Weighted clusters for the spin-1/2 Heisenberg model in a field on the floret pentagonal lattice, J = (1, 1, 1), h = 0.8

Spins 1/2 sit on the infinite floret pentagonal lattice (the dual of the tiling 3⁴.6). Its 2D cell has nine sites (A, B1 to B6, C1, C2), and B2(0,−1) is B2 shifted by (0,−1) cells. Each cell's 15 bonds form three symmetry classes:
class 1, J₁ = 1: A–B1, A–B2(0,−1), A–B3, A–B4, A–B5(1,0), A–B6 (making six-arm stars)
class 2, J₂ = 1: B1–B2, B3–B4(−1,−1), B5–B6 (making dimers)
class 3, J₃ = 1: B1–C1, B2–C2, B3–C1(0,−1), B4–C2, B5–C1, B6–C2(−1,−1) (making three-arm stars)
H = Σ J Sᵢ·Sⱼ − h Σ Sᶻᵢ counts each bond once, with h = 0.8 and ħ = 1. Bound the ground-state energy per site, e.

Bounds are rounded outwards (lower ones down, upper ones up), and the levels in the term-by-term sum down. Unless stated otherwise, gaps and percentages come from the printed numbers.

Let c₁, c₂, c₃ be the means of ⟨S·S⟩ over each class and m(A), m(B), m(C) those of ⟨Sᶻ⟩ over each letter's sites. Then e = (2/3)c₁ + (1/3)c₂ + (2/3)c₃ − (4/45)m(A) − (8/15)m(B) − (8/45)m(C). Let each bond take the field (2/15)|J| from an A site, (4/15)|J| from a B site and (4/15)|J| from a C site. One bond splits by its total Sᶻ, with levels −0.25 ± √(0.5² + (1/15)²), 0.05, 0.45 in class 1; −0.75, 0.25, −1/60, 31/60 in classes 2 and 3. Term by term, e ≥ −(2/3) × 0.7545 − 0.75 = −1.2530.

Any state bounds e from above. These repeat a unit along the given cell vectors, perhaps with commuting or disjoint gates on top, so that interval arithmetic can evaluate them on the infinite lattice.
optimized unit | repeated by | e ≤
nine unentangled spins | (1,0) (0,1) | −0.3892
nine spins with 15 commuting gates exp(−iθSᶻSᶻ), one a bond, in local axes | (1,0) (0,1) | −0.5304
one 15-site and one 12-site cluster | (1,3) (1,0) | −0.5186
one 16-site and one 2-site cluster joined by two 4-site and two 3-site gates | (1,2) (1,0) | −0.5513

For Anderson's cluster bound, spread one cell's total couplings, 6 for c₁, 3 for c₂, 6 for c₃, −0.8 for m(A), −4.8 for m(B) and −1.6 for m(C), over the matching terms in a cluster, to make an operator W. Averaged over its symmetry copies, ⟨W⟩ = 9e in the ground state, so e ≥ λ/9 for its lowest eigenvalue λ. The weights can be tuned, and other terms added with weights that cancel over equivalent places, since neither changes that average. These are six of 49 clusters tried with tuned weights, each the best trade-off of bound and simplicity in its size range, except IV, picked as a weaker contrast:
I, B1 with its three neighbours and two further sites: B1, C1, B2, A, C2, B4
II, a class-2 bond with its four neighbours and two further sites: B1, B2, C1, C2, A, A(0,1), B4, B3(0,1)
III, B1 with its three neighbours and six further sites: B1, C1, B2, A, B5, B6, C2, B4, B3(0,1), A(0,1)
IV, C1 with its three neighbours and six further sites: C1, B1, B5, B3(0,1), B2, B6, B4(−1,0), A, A(−1,0), A(0,1)
V, B1 with its three neighbours and eight further sites: B1, C1, B2, A, B5, B6, C2, B4, B3(0,1), A(0,1), B3, B2(0,−1)
VI, a class-2 bond with its four neighbours and eight further sites: B1, B2, C1, C2, A, A(0,1), B4, B3(0,1), B5, B6(1,1), B6, B5(1,1), B3, B4(0,1)

The table has certified lower bounds on e, with the number of free weights in brackets. The gap is from a row's best bound to the best trial state's energy, relative to that energy's magnitude, 0.5513.
cluster | sites | bonds by class | equal weights | tuned weights | added pair terms | added three-site terms | gap | seconds
I | 6 | 2+1+3 | −0.7022 | −0.6793 (6) | −0.6513 (16) | −0.6424 (28) | 17% | 0.4
II | 8 | 4+1+4 | −0.6707 | −0.6450 (3) | −0.6312 (9) | −0.6298 (13) | 14% | 0.9
III | 10 | 5+2+5 | −0.6525 | −0.6216 (16) | −0.6063 (66) | not run | 10% | 2
IV | 10 | 6+3+3 | −0.6572 | −0.6251 (2) | −0.6173 (6) | −0.6155 (14) | 12% | 1
V | 12 | 7+2+5 | −0.6948 | −0.6059 (20) | −0.5847 (94) | not run | 6.1% | 16
VI | 14 | 8+3+6 | −0.6586 | −0.6002 (10) | −0.5864 (48) | not run | 6.4% | 31
On V, tuned weights close 62% of the gap from −0.6948 and added pair terms 15%.

Number the sites of VI from 1 to 14. Each row's terms share its weight evenly.
for | terms | equal weight | mean in a ground state of that W | tuned weight
c₁ | 1–5, 2–6 | 1.5 | −0.036 | 2.82
c₁ | 5–7, 6–8 | 1.5 | −0.362 | 1.47
c₁ | 5–11, 6–12 | 1.5 | −0.272 | 1.11
c₁ | 5–13, 6–14 | 1.5 | −0.486 | 0.6
c₂ | 1–2 | 1 | −0.535 | 2.17
c₂ | 9–11, 10–12 | 2 | −0.549 | 0.83
c₃ | 1–3, 2–4 | 2 | −0.318 | 3.04
c₃ | 3–8, 4–7 | 2 | −0.347 | 1.64
c₃ | 3–9, 4–10 | 2 | −0.334 | 1.32
m(A) | 5, 6 | −0.8 | −0.131 | −0.8
m(B) | 1, 2 | −0.96 | 0.033 | −3.43
m(B) | 7, 8 | −0.96 | 0.146 | −0.52
m(B) | 9, 10 | −0.96 | −0.064 | −0.52
m(B) | 11, 12 | −0.96 | 0.133 | −0.33
m(B) | 13, 14 | −0.96 | 0.291 | 0
m(C) | 3, 4 | −1.6 | 0.093 | −1.6
Equal weights let c₁ be −0.486 on 5–13 but −0.036 on the equivalent 1–5. Tuning gives these two terms the weights 0.30 and 1.4, and both means become −0.316 in a mixture of the tuned W's lowest states. For total Sᶻ = −2, −1, 0, 1, 2, W's lowest levels are −4.8845, −5.2527, −5.4036, −5.4005, −5.3998, and no other sector goes below the least of them. With these rounded weights, interval Cholesky factorization proves W ≥ −5.4037, so e ≥ −0.6005. The table's −0.6002 comes from a separate certificate, with the weights tuned to seven decimals.

That optimum still tells apart operators that the lattice makes equivalent. Added terms equalize the sets (a), (b) and (c) in turn, each the best of up to four tried, using five of the 38 further free weights.
set | added terms | mean just before its turn | weight
(a) | SˣSˣ + SʸSʸ on 1–7, 2–8 | 0.016 | −0.56
(a) | SˣSˣ + SʸSʸ on 1–11, 2–12 | 0.033 | 0.14
(a) | SˣSˣ + SʸSʸ on 11–13, 12–14 | 0.084 | 0.42
(b) | SˣSˣ + SʸSʸ on 1–6, 2–5 | 0.054 | 0.55
(b) | SˣSˣ + SʸSʸ on 5–9, 6–10 | −0.008 | −0.55
(c) | SˣSˣ + SʸSʸ on 1–8, 2–7 | 0.055 | −0.43
(c) | SˣSˣ + SʸSʸ on 1–9, 2–10 | 0.061 | −0.13
(c) | SˣSˣ + SʸSʸ on 7–10, 8–9 | 0.105 | 0.56
The 16 earlier weights are now 2.92, 1.26, 1.08, 0.74, 2.5, 0.5, 2.95, 1.63, 1.42, −0.8, −3.91, −0.49, −0.34, −0.11, 0.05, −1.6. With this rounding, W ≥ −5.3584, so e ≥ −0.5954, a gain of 0.0051. With unrounded weights, the three steps bring 30%, 40% and 30% of the gain. The table's −0.5864 comes from a separate certificate, with all 48 free weights tuned to seven decimals.

The best lower bound is the table's entry for V with added pair terms, whose certificate isn't printed. So −0.5847 ≤ e ≤ −0.5513, which is 0.1621 to 0.1955 below the unentangled state's −0.3892. Diagonalizing 9 sites with periods (1,0) (0,1) gives an uncertified −0.5653.
uncertified mean | optimum of cluster V | best trial state | difference × coefficient in e
c₁ | −0.2787 | −0.2945 | −0.0105
c₂ | −0.2360 | 0.1370 | 0.1243
c₃ | −0.3433 | −0.4010 | −0.0385
m(A) | −0.0837 | −0.3399 | 0.0228
m(B) | 0.1849 | 0.3886 | −0.1086
m(C) | 0.0006 | −0.2459 | 0.0438
The last column adds up to 0.0333, which differs from cluster V's gap of 0.0334 owing to rounding.

Retuning cluster V, without added terms, at other values of h gives these bounds, beside some of its uncertified means:
h | e ≥ | m(A) | m(B) | m(C)
0.2 | −0.5617 | 0.01 | 0.03 | 0.03
0.4 | −0.5706 | −0.01 | 0.08 | 0.04
0.6 | −0.5857 | −0.04 | 0.13 | 0.02
1 | −0.6300 | −0.11 | 0.22 | −0.01
1.2 | −0.6587 | −0.15 | 0.27 | −0.03
1.6 | −0.7265 | −0.14 | 0.30 | 0.01
Used as a trial state at another h, the original ground state has energy e + (−(1/9)m(A) − (2/3)m(B) − (2/9)m(C))(h − 0.8), which can't be below that row's bound. Since e ≤ −0.5513, h = 1.6 gives (1/9)m(A) + (2/3)m(B) + (2/9)m(C) ≤ (−0.7265 + 0.5513)/(−0.8) ≤ 0.219 and h = 0.2 gives (1/9)m(A) + (2/3)m(B) + (2/9)m(C) ≥ (−0.5617 + 0.5513)/0.6 ≥ −0.018.